Overlapping pair projectors on two triangles that share a side

Each site has d states, and Pᵢⱼ projects two sites on the pair state (i,j) = Σₖ|kk⟩/√d. Enclose the lowest eigenvalue E₀ of
  (a) H = −P₁₂ − P₁₃ − P₂₃ − P₂₄ − P₃₄, with d = 3
  (b) H = −P₁₂ − 3P₁₃ − 3P₂₃ − 3P₂₄ − P₃₄, with d = 3
  (c) H = −2P₁₂ − 2P₁₃ − 2P₂₃ − 3P₂₄ − 3P₃₄, with d = 4
  (d) H = −P₁₂ − P₁₃ − P₂₃ − P₂₄ − P₃₄, with d = 5

Bounds, including intermediate ones, are rounded outwards (lower ones down, upper ones up). Percentages come from the rounded numbers as printed.

(a) Giving each term its own lowest eigenvalue, E₀ ≥ −5. Two projectors that share a site obey PP′P = P/d², so their ranges overlap by 1/d. Divide each bond's coupling into weights w for its two ends. Around one site, Σ wP is then at most the top eigenvalue of the Gram matrix with diagonal w and other entries √(ww′)/d. That matrix is diagonal plus rank one, so a number λ, no less than any w, is at least that eigenvalue if Σ w/(dλ − (d − 1)w) ≤ 1. Split −H into the left sides of
  P₁₂ + (1/2)P₂₃ + P₂₄ ≤ 1.46, as 1/2.38 + 0.5/3.38 + 1/2.38 ≤ 0.9883
  P₁₃ + (1/2)P₂₃ + P₃₄ ≤ 1.46, as 1/2.38 + 0.5/3.38 + 1/2.38 ≤ 0.9883
So E₀ ≥ −2.92.

For an upper bound, take 2a + 2b + c with a = (1,2)(3,4), b = (1,3)(2,4), c = (1,4)(2,3). Two such products, drawn together, form loops, and overlap by d^(loops − pairs). Pᵢⱼ multiplies that by 1 if i and j are an odd number of steps apart on a loop, by 1/d if an even number, and by 1/d² if on different loops. So
  ⟨a|H|a⟩ = −(2 + 3/9) = −7/3
  ⟨a|b⟩ = 1/3, ⟨a|H|b⟩ = −(1/3)(4 + 1/3) = −13/9
  ⟨a|c⟩ = 1/3, ⟨a|H|c⟩ = −(1/3)(3 + 2/3) = −11/9
  ⟨b|H|b⟩ = −(2 + 3/9) = −7/3
  ⟨b|c⟩ = 1/3, ⟨b|H|c⟩ = −(1/3)(3 + 2/3) = −11/9
  ⟨c|H|c⟩ = −(1 + 4/9) = −13/9
and ⟨H⟩ = [4·(−7/3) + 8·(−13/9) + 4·(−11/9) + 4·(−7/3) + 4·(−11/9) − 13/9]/[4 + 8·(1/3) + 4·(1/3) + 4 + 4·(1/3) + 1] = −373/129 ≤ −2.8914.

Hence −2.92 ≤ E₀ ≤ −2.8914, a gap of 1.2% of the trial energy's depth below the spectrum's mean (at −5/9). Numerically (uncertified) E₀ ≈ −2.9005, so the lower bound has 68% of the slack.

(b) Term by term, E₀ ≥ −11. Split −H into the left sides of
  P₁₂ + (3/2)P₂₃ + 3P₂₄ ≤ 3.48, as 1/8.44 + 1.5/7.44 + 3/4.44 ≤ 0.9958
  3P₁₃ + (3/2)P₂₃ + P₃₄ ≤ 3.48, as 3/4.44 + 1.5/7.44 + 1/8.44 ≤ 0.9958
So E₀ ≥ −6.96.

For an upper bound, take 4a + b + c with a = (1,3)(2,4), b = (1,4)(2,3), c = (1,2)(3,4). So
  ⟨a|H|a⟩ = −(6 + 5/9) = −59/9
  ⟨a|b⟩ = 1/3, ⟨a|H|b⟩ = −(1/3)(9 + 2/3) = −29/9
  ⟨a|c⟩ = 1/3, ⟨a|H|c⟩ = −(1/3)(8 + 3/3) = −3
  ⟨b|H|b⟩ = −(3 + 8/9) = −35/9
  ⟨b|c⟩ = 1/3, ⟨b|H|c⟩ = −(1/3)(5 + 6/3) = −7/3
  ⟨c|H|c⟩ = −(2 + 9/9) = −3
and ⟨H⟩ = [16·(−59/9) + 8·(−29/9) + 8·(−3) − 35/9 + 2·(−7/3) − 3]/[16 + 8·(1/3) + 8·(1/3) + 1 + 2·(1/3) + 1] = −187/27 ≤ −6.9259.

Hence −6.96 ≤ E₀ ≤ −6.9259, a gap of 0.60% of the trial energy's depth below the spectrum's mean (at −11/9). Numerically E₀ ≈ −6.9455, so the upper bound has 57% of the slack.

(c) Term by term, E₀ ≥ −12. Split −H into the left sides of
  2P₁₂ + P₂₃ + 2P₂₄ ≤ 2.66, as 2/4.64 + 1/7.64 + 2/4.64 ≤ 0.9930
  2P₁₃ + P₂₃ + 2P₃₄ ≤ 2.66, as 2/4.64 + 1/7.64 + 2/4.64 ≤ 0.9930
  P₂₄ + P₃₄ ≤ 1.25, as 1/2 + 1/2 = 1
So E₀ ≥ −6.57.

For an upper bound, take a + b with a = (1,2)(3,4), b = (1,3)(2,4). So
  ⟨a|H|a⟩ = −(5 + 7/16) = −87/16
  ⟨a|b⟩ = 1/4, ⟨a|H|b⟩ = −(1/4)(10 + 2/4) = −21/8
  ⟨b|H|b⟩ = −(5 + 7/16) = −87/16
and ⟨H⟩ = [−87/16 + 2·(−21/8) − 87/16]/[1 + 2·(1/4) + 1] = −6.45.

Hence −6.57 ≤ E₀ ≤ −6.45, a gap of 2.1% of the trial energy's depth below the spectrum's mean (at −3/4). Numerically E₀ ≈ −6.5262, so the upper bound has 64% of the slack.

(d) Term by term, E₀ ≥ −5. Split −H into the left sides of
  P₁₂ + (1/2)P₂₃ + P₂₄ ≤ 1.26, as 1/2.3 + 0.5/4.3 + 1/2.3 ≤ 0.9859
  P₁₃ + (1/2)P₂₃ + P₃₄ ≤ 1.26, as 1/2.3 + 0.5/4.3 + 1/2.3 ≤ 0.9859
So E₀ ≥ −2.52.

For an upper bound, take a + b with a = (1,2)(3,4), b = (1,3)(2,4). So
  ⟨a|H|a⟩ = −(2 + 3/25) = −53/25
  ⟨a|b⟩ = 1/5, ⟨a|H|b⟩ = −(1/5)(4 + 1/5) = −21/25
  ⟨b|H|b⟩ = −(2 + 3/25) = −53/25
and ⟨H⟩ = [−53/25 + 2·(−21/25) − 53/25]/[1 + 2·(1/5) + 1] = −37/15 ≤ −2.4666.

Hence −2.52 ≤ E₀ ≤ −2.4666, a gap of 2.4% of the trial energy's depth below the spectrum's mean (at −1/5). Numerically E₀ ≈ −2.5062, so the upper bound has 74% of the slack.